Flux 0 or π in the Hubbard model on the chain of linked pentagons

Spin-½ electrons move on an infinite one-dimensional lattice with sites A, B, C, D and E in each cell. Each cell's bonds, with the far end's cell offset in brackets, are of four types:
  α (in pentagons): A–B, C–D
  β (in pentagons): A–E, D–E
  γ (in pentagons): B–C
  δ (links): D–A(1)
Coordination numbers are 3 for A and D, and 2 for B, C and E.

  H = −Σ_bonds t T_ij + Σ_sites U d_i,

with T_ij = Σ_σ (c†_iσ c_jσ + h.c.), n_i = n_i↑ + n_i↓ and d_i = n_i↑ n_i↓. Here t = 1 and U = 8. In a second model t has the opposite sign on D–E, in every cell. Which has the lower ground-state energy per site e, at n = 4/5, 1, 6/5, 8/5 and 9/5 electrons per site?

Bounds are rounded outwards (lower ones down, upper ones up). Gaps come from the printed numbers.

Only the product of signs around a ring matters. The mean diagonal element of the k-th power of the matrix −t_ij sums closed walks of k steps. For k = 2 to 7 it is 2.4, 0, 9.6, −2, 44.4 and −19.6 in the first model, and 2.4, 0, 9.6, 2, 44.4 and 19.6 in the second, so rings of five sites tell them apart.

Lower bounds come from Anderson's argument. In a symmetry-averaged state equivalent terms have equal means, so one cell of H − μ Σ n_i has the same mean as any cluster operator h with the same total coefficient for each type of term. That mean is at least the lowest level of h over all particle numbers, or the sum of these if several clusters share h. The equivalent sites are A ~ D and B ~ C. In the second model the symmetries may change signs of c, so within a type a hopping on a reversed bond counts with a minus sign. The coefficients are optimized on the sites A0 B0 C0 E0 (I) and C0 D0 E0 A1 (II), and then on D0 A1 B1 C1 D1 E1 A2, there with T_ij and S_i·S_j allowed on further pairs (S_i the spin at i), in 1 s a point. Sites are named by position, so B1 is site B of cell 1. Upper bounds are from matrix-product states of bond dimension up to 56. The gap between the two is given relative to the energy that the upper bound gains over uncorrelated sites, filled at random so as to minimize just the on-site terms.

For the first model at n = 6/5, with sites numbered from 1 as listed, the coefficients on four sites, at μ = 6.7, round to
  h on I = −0.83 T_12 − 0.59 T_14 − T_23 + 3.98 d_1 + 8.27 d_2 + 4.66 d_3 + 2.4 d_4 − 3.34 n_1 − 6.88 n_2 − 4.05 n_3 − 2.08 n_4.
  h on II = −1.17 T_12 − 1.41 T_23 − T_24 + 10.46 d_2 + 1.56 d_4 + 3.07 d_1 + 5.6 d_3 − 8.87 n_2 − 1.19 n_4 − 2.47 n_1 − 4.62 n_3.
With 0, 1, 2, … electrons the lowest levels are about 0.00, −7.36, −11.87, −15.27, −17.492, −17.492, −17.06, −15.78, −13.39 on I; 0.00, −9.58, −14.90, −17.55, −18.893, −18.897, −18.60, −16.91, −13.61 on II. The proved minima give e ≥ [−17.4923 − 18.8966 + 6.7 × 6]/5 ≥ 0.7622. A separate certificate, not shown, has less rounded coefficients, and its own minima over all particle numbers give 0.7627.

The table's other lower bounds, including all those on 7 sites, come from separate certificates that are not shown. Unless stated otherwise, what follows uses the better lower bound in each row.
n | model | lower bound, 4 sites | lower bound, 7 sites | upper bound | uncorrelated sites | gap
4/5 | first | −0.8373 | −0.7023 | −0.6582 | 0 | 6.7%
4/5 | second | −0.8373 | −0.7517 | −0.7287 | 0 | 3.2%
1 | first | −0.4906 | −0.3667 | −0.3515 | 0 | 4.3%
1 | second | −0.4906 | −0.3668 | −0.3515 | 0 | 4.4%
6/5 | first | 0.7627 | 0.8483 | 0.8713 | 1.6000 | 3.2%
6/5 | second | 0.7627 | 0.8977 | 0.9418 | 1.6000 | 6.7%
8/5 | first | 3.9555 | 4.0670 | 4.0820 | 4.8000 | 2.1%
8/5 | second | 3.9555 | 4.0343 | 4.0594 | 4.8000 | 3.4%
9/5 | first | 5.9037 | 5.9731 | 5.9788 | 6.4000 | 1.4%
9/5 | second | 5.9037 | 5.9310 | 5.9492 | 6.4000 | 4.0%

The second energy minus the first lies, at
  n = 4/5: between −0.7517 + 0.6582 = −0.0935 and −0.7287 + 0.7023 = −0.0264, so the second model is lower.
  n = 1: between −0.3668 + 0.3515 = −0.0153 and −0.3515 + 0.3667 = 0.0152, so these bounds do not decide. The energies are in fact equal: up to signs of c the second model reverses every t, and so does particle–hole conjugation.
  n = 6/5: between 0.8977 − 0.8713 = 0.0264 and 0.9418 − 0.8483 = 0.0935, so the first model is lower.
  n = 8/5: between 4.0343 − 4.0820 = −0.0477 and 4.0594 − 4.0670 = −0.0076, so the second model is lower.
  n = 9/5: between 5.9310 − 5.9788 = −0.0478 and 5.9492 − 5.9731 = −0.0239, so the second model is lower.
The 4-site bound has no ring in it, so it cannot tell the models apart. By continuity the two energies cross between n = 4/5 and 6/5, and between n = 6/5 and 8/5.